Boundary terms in a cluster bound for the extended Hubbard model of poly(2,6-naphthylene)

An infinite chain of C10H6 units is modelled by one π orbital on each of the sites A, B, C, D, E, F, G, L, M, O (carbon). Each cell's bonds, with the far end's cell offset in brackets, are of seven types:
  α: A–B, G–L, with t = 2.4
  β: A–F, E–G, with t = 2.4
  γ: B–C, L–M, with t = 2.4
  δ: C–D, M–O, with t = 2.4
  ζ: D–E, F–O, with t = 2.4
  θ: E–F, with t = 2.4
  ι: L–B(1), with t = 2.2
Coordination numbers are 2 for A, C, D, G, M and O, and 3 for B, E, F and L.

  H = Σ_bonds [−t T_ij + V q_i q_j] + Σ_sites (U/2) q_i²,

with T_ij = Σ_σ (c†_iσ c_jσ + h.c.) and q_i = n_i − 1. Here V = 3 and U = 8. Energies are in eV. There is n = 1 electron per site, and e is the ground-state energy per site.

Take the clusters I = A0 E0 F0 M0 O0 and II = G0 L0 M0 O0 B1, with sites numbered 1 to 5 in that order. Sites are named by position, so B1 is site B of cell 1. Which equalities between the means of equivalent operators raise their lower bound on e most, starting from equal weights?

Bounds are rounded outwards (lower ones down, upper ones up). Gaps and percentages come from the printed numbers.

Averaging a ground state over the lattice's symmetries keeps its energy and gives equivalent terms equal means. The equivalent sites are A ~ G, B ~ L, C ~ M, D ~ O and E ~ F. So if a cluster operator h has the same total coefficient, for each type of term, as one cell of H, then 10e = ⟨h⟩, which is at least the lowest level λ of h over all sectors of particle number and Sᶻ. Particle–hole symmetry makes a chemical potential unnecessary. A cluster's means refer to the lowest state of h, or to a mixture if there are several. Cluster I has the bonds β 13, δ 45, ζ 35, θ 23. Cluster II has the bonds α 12, γ 23, δ 34, ι 25. Equal weights on all their symmetric copies give
  h on I = −4.8(T_13 + T_35) − 2.4(T_23 + T_45) + 4(q_1² + q_2² + q_3² + q_4² + q_5²) + 6(q_1 q_3 + q_3 q_5) + 3(q_2 q_3 + q_4 q_5),
  h on II = −4.8(T_12 + T_23) − 2.4 T_34 − 2.2 T_25 + 4(q_1² + q_2² + q_3² + q_4² + q_5²) + 6(q_1 q_2 + q_2 q_3) + 3(q_2 q_5 + q_3 q_4),
and, adding the two λ, e ≥ −2.9571. The largest sector has 100 states. Some of the means that should agree are (uncertified)
  q_4² in I 0.287, q_3² in II 0.389;
  q_5² in I 0.388, q_4² in II 0.287;
  q_2² in I 0.050, q_3² in I 0.489;
  q_2² in II 0.489, q_5² in II 0.042.

Upper bounds come from trial states. Uncorrelated sites, filled at random so as to minimize just the on-site terms, have energy 0. A Hartree–Fock state (local spins up to 0.19, hardly any net spin) gives e ≤ −2.0124. Matrix-product states of bond dimension 16, 40 and 100 give e ≤ −2.1558, −2.2321 and −2.2419. A gap is the distance from a lower bound to −2.2419, relative to the energy 2.2419 gained over the uncorrelated sites.

If operators O₁ and O₂ are equivalent in the lattice, a multiple of O₁ − O₂ may be added to h, and the best one forces ⟨O₁⟩ = ⟨O₂⟩. For the four types of operator whose means disagree most, among simple ones on up to three orbitals, imposing just the most violated relation gives
  q_2² in II − q_5² in II, with mean 0.447: e ≥ −2.8095;
  q_3² in I − q_2² in I, with mean 0.439: e ≥ −2.8133;
  q_3² in II − q_4² in I, with mean 0.102: e ≥ −2.9509;
  q_5² in I − q_4² in II, with mean 0.101: e ≥ −2.9510.
Each step below makes such trials and keeps the best, reoptimizing all coefficients. An arrow is a translation, and ~ another symmetry.
step | O₁ | O₂ | their sites | ⟨O₁⟩, ⟨O₂⟩ before | both after | lower bound | its rise as a share of the starting gap
1 | q_2² in II | q_5² in II | L0 ~ B1 | 0.489, 0.042 | 0.431 | −2.8095 | 21%
2 | q_3² in I | q_2² in I | F0 ~ E0 | 0.489, 0.050 | 0.431 | −2.6657 | 20%
3 | q_5² in I | q_4² in II | O0 → O0 | 0.373, 0.287 | 0.342 | −2.6612 | 0.6%
4 | q_3² in II | q_4² in I | M0 → M0 | 0.404, 0.261 | 0.370 | −2.6367 | 3.4%
5 | q_1² in II | q_1² in I | G0 ~ A0 | 0.392, 0.387 | 0.390 | −2.6367 | 0%

Every step only shifts weight between terms that h already had. Rounded to three decimals, the final certificate adds to h
  3.802(q_2² in II − q_5² in II) + 3.822(q_3² in I − q_2² in I) + 3.388(q_5² in I − q_4² in II) + 3.37(q_3² in II − q_4² in I) + 0.053(q_1² in II − q_1² in I).
With 0, 1, 2, … electrons the lowest levels are about 37.96, 11.24, −5.47, −10.76, −13.262, −13.263, −13.262, −10.76, −5.47, 11.24, 37.96 on I; 38.03, 11.35, −5.33, −10.62, −13.104, −13.104, −13.104, −10.62, −5.33, 11.35, 38.03 on II. The proved minima give e ≥ [−13.2626 − 13.1043]/10 ≥ −2.6367.

Optimizing the weights of H's terms imposes 7 relations and gives −2.6367. Whole families, with S_i the spin at i, P_ij = c†_i↑ c†_i↓ c_j↓ c_j↑ + h.c. and Y_ij = Σ_σ (c†_iσ c_jσ + h.c.)(n_i,−σ − n_j,−σ)², add next to nothing to that. The trials were of S_i·S_j, P_ij, Y_ij and q_i² q_j², alone and in combination.

The gap 0.3948 of the best bound splits among the terms of H by the difference of their uncertified means:
term | coefficient per site | mean in the bound | in the best trial state | part of the gap
q_i² on A and G | 0.8 | 0.3898 | 0.3698 | −0.0160
q_i² on B and L | 0.8 | 0.4266 | 0.4001 | −0.0212
q_i² on E and F | 0.8 | 0.4291 | 0.4182 | −0.0087
T_ij on α bonds | −0.48 | 1.5693 | 1.3216 | 0.1189
q_i q_j on α bonds | 0.6 | −0.2913 | −0.2106 | 0.0484
T_ij on β bonds | −0.48 | 1.5497 | 1.0305 | 0.2492
q_i q_j on β bonds | 0.6 | −0.2869 | −0.1620 | 0.0749
T_ij on γ bonds | −0.48 | 0.9059 | 1.0411 | −0.0649
q_i q_j on γ bonds | 0.6 | −0.1511 | −0.1620 | −0.0065
T_ij on δ bonds | −0.48 | 1.6488 | 1.4032 | 0.1179
q_i q_j on δ bonds | 0.6 | −0.2832 | −0.2210 | 0.0373
T_ij on ζ bonds | −0.48 | 0.9040 | 0.9945 | −0.0434
T_ij on θ bonds | −0.24 | 0.6782 | 1.0363 | −0.0859
q_i q_j on θ bonds | 0.3 | −0.1182 | −0.1689 | −0.0152
T_ij on ι bonds | −0.22 | 0.6231 | 0.5845 | 0.0085
Four smaller terms, not listed, make up 0.0015.

Result: −2.6367 ≤ e ≤ −2.2419 eV, a gap of 18%. The lower bound comes from step 5, as worked above. The best mean-field energy found, −2.0124, is too high by 0.2295 to 0.6243.